Certifying the spin gap of a C₉H₉ cation with one pentagon in the Pariser–Parr–Pople model

The neutral parent is C₉H₉, with the SMILES [CH2]C=C1C=CC=C1C=C. Its nine carbons, numbered in that order, have one π orbital each, and the nine bonds are 1–2–…–9 and 3–7. The Hamiltonian is H = −t Σ hᵢⱼ + U Σ nᵢ↑nᵢ↓ + Σ Vᵢⱼ(nᵢ − 1)(nⱼ − 1), where hᵢⱼ = Σσ (c†ᵢσ cⱼσ + h.c.) hops along a bond. Here t = 2.4 eV and U = 11.26 eV. The geometry is idealized as flat, with bonds of 1.4 Å, regular rings, radial bonds from the rings and 120° angles in the chains; 1–2–3–7 and 3–7–8–9 are trans. The last sum has each pair of atoms once. At r Å apart, Vᵢⱼ is Ohno's form U/√(1 + (Ur/14.4)²) rounded to 0.01 eV, which at the shortest distances gives 7.59 eV at 1.40 Å, 5.54 eV at 2.265 Å and 5.25 eV at 2.425 Å.

For eight π electrons in this finite lattice model, E(S) is the lowest energy with total spin S. Which spin lies lowest, and by how much?

Bounds are rounded outwards (lower ones down, upper ones up). Gaps and ratios come from the rounded numbers.

The Hückel levels are −5.444, −3.254, −2.918, −1.145, −0.890, 1.770, 2.739, 4.113 and 5.029 eV, so eight free electrons close a shell below a gap of 0.255 eV. Atom by atom, the frontier orbitals are (0.34, 0.16, −0.26, −0.54, 0, 0.54, 0.26, −0.16, −0.34) at −1.145 eV and (0.46, 0.17, −0.40, 0.08, 0.43, 0.08, −0.40, 0.17, 0.46) at −0.890 eV. The table has the first four of the five possible spins.

S | multiplets | free electrons | E(S) ≤ (Lanczos vector)
0 | 5,292 | −25.52 | −20.250
1 | 7,560 | −25.27 | −20.405
2 | 2,700 | −20.58 | −16.577
3 | 315 | −14.59 | −12.314

The trial states suggest Δ = E(0) − E(1) ≈ 0.155 eV, but a positive lower bound on Δ needs a lower bound on E(0) above −20.405 eV. We minimize ⟨H⟩ over moments for which ⟨A†B⟩ is a positive semidefinite matrix, and verify the dual solution in interval arithmetic. The sector enters as ⟨A†Z⟩ = 0 for Z = Σnᵢ − 8 and the total Sᶻ − S and S⁺, which annihilate a multiplet's top state. Moments are averaged over the symmetry (1↔9, 2↔8, 3↔7, 4↔6). Rung 0 draws A and B from 1, cᵢσ, nᵢ, nᵢ↑nᵢ↓, cᵢ↑cᵢ↓ and the spins Sᵢ, and each later rung adds a family, all together with adjoints, spin-rotated images and i ↔ j.

rung | added | moments | seconds | E(0) ≥ | E(1) ≥ | Δ ≥ | Δ ≤
0 | – | 146 and 263 | 0.3 | −26.988 | −26.923 | −6.583 | 6.673
1 | nᵢ↓cᵢ↑ on the 9 atoms | 202 and 375 | 0.5 | −24.635 | −24.019 | −4.230 | 3.769
2 | c†c and cc on all 36 pairs (the D, Q and G conditions) | 1110 and 2811 | 81 | −20.869 | −20.660 | −0.464 | 0.410
3 | Sᶻᵢcⱼ↑ + S⁻ᵢcⱼ↓ on the 9 bonds | 1243 and 3077 | 75 | −20.868 | −20.659 | −0.463 | 0.409
4 | nᵢcⱼ↑ on the 9 bonds | 1487 and 3576 | 82 | −20.811 | −20.634 | −0.406 | 0.384
5 | c†ⱼ↓cᵢ↑cᵢ↓ on the 9 bonds | 1831 and 4264 | 99 | −20.745 | −20.608 | −0.340 | 0.358

No rung proves Δ > 0: the last leaves 0.495 eV between the bounds on E(0), which is 3.2 times the expected gap. The differences of each rung's two lower bounds, −0.616, −0.209, −0.209, −0.177 and −0.137 eV from rung 1 on, are only estimates, and rungs 1, 2, 3, 4 and 5 have the sign opposite to the trial states'.

Fixing Sᶻ = 0 alone could never prove this order, since the triplet has such a component too. At rung 1 the bound with no condition on the spin is −24.635 eV, against −24.635 eV for S = 0.

Some uncertified moments at rung 5, beside the symmetry-averaged trial states', are:

moment | S = 0, optimum | S = 0, trial | S = 1, optimum | S = 1, trial
⟨Sᶻ₁⟩ | 0.000 | 0.000 | 0.204 | 0.201
⟨Sᶻ₂⟩ | 0.000 | 0.000 | −0.019 | −0.022
⟨Sᶻ₃⟩ | 0.000 | 0.000 | 0.119 | 0.127
⟨Sᶻ₄⟩ | 0.000 | 0.000 | 0.163 | 0.166
⟨Sᶻ₅⟩ | 0.000 | 0.000 | 0.066 | 0.058
⟨h₁₂⟩ | 1.399 | 1.417 | 1.410 | 1.438
⟨h₂₃⟩ | 1.081 | 1.103 | 1.089 | 1.083
⟨h₃₄⟩ | 1.099 | 1.249 | 0.904 | 0.893
⟨h₃₇⟩ | 0.584 | 0.395 | 0.823 | 0.829
⟨h₄₅⟩ | 1.101 | 1.110 | 1.198 | 1.228
electrons per orbital at −3.254 | 1.915 | 1.943 | 1.928 | 1.935
electrons per orbital at −2.918 | 1.886 | 1.902 | 1.913 | 1.936
electrons per orbital at −1.145 | 1.358 | 1.601 | 1.007 | 1.002
electrons per orbital at −0.890 | 0.641 | 0.411 | 0.993 | 0.995

For the plain Hubbard model on the same graph, in units of t, the first rungs give these lower bounds on Δ.

model | E(1) ≤ | E(0) ≤ | difference | rung 1 | rung 2
Hubbard, U = 1t | −9.018 | −8.985 | 0.033 | −0.367 | −0.018
Hubbard, U = 2t | −7.795 | −7.685 | 0.110 | −0.687 | −0.115
Hubbard, U = 4t | −6.104 | −5.980 | 0.124 | −1.136 | −0.441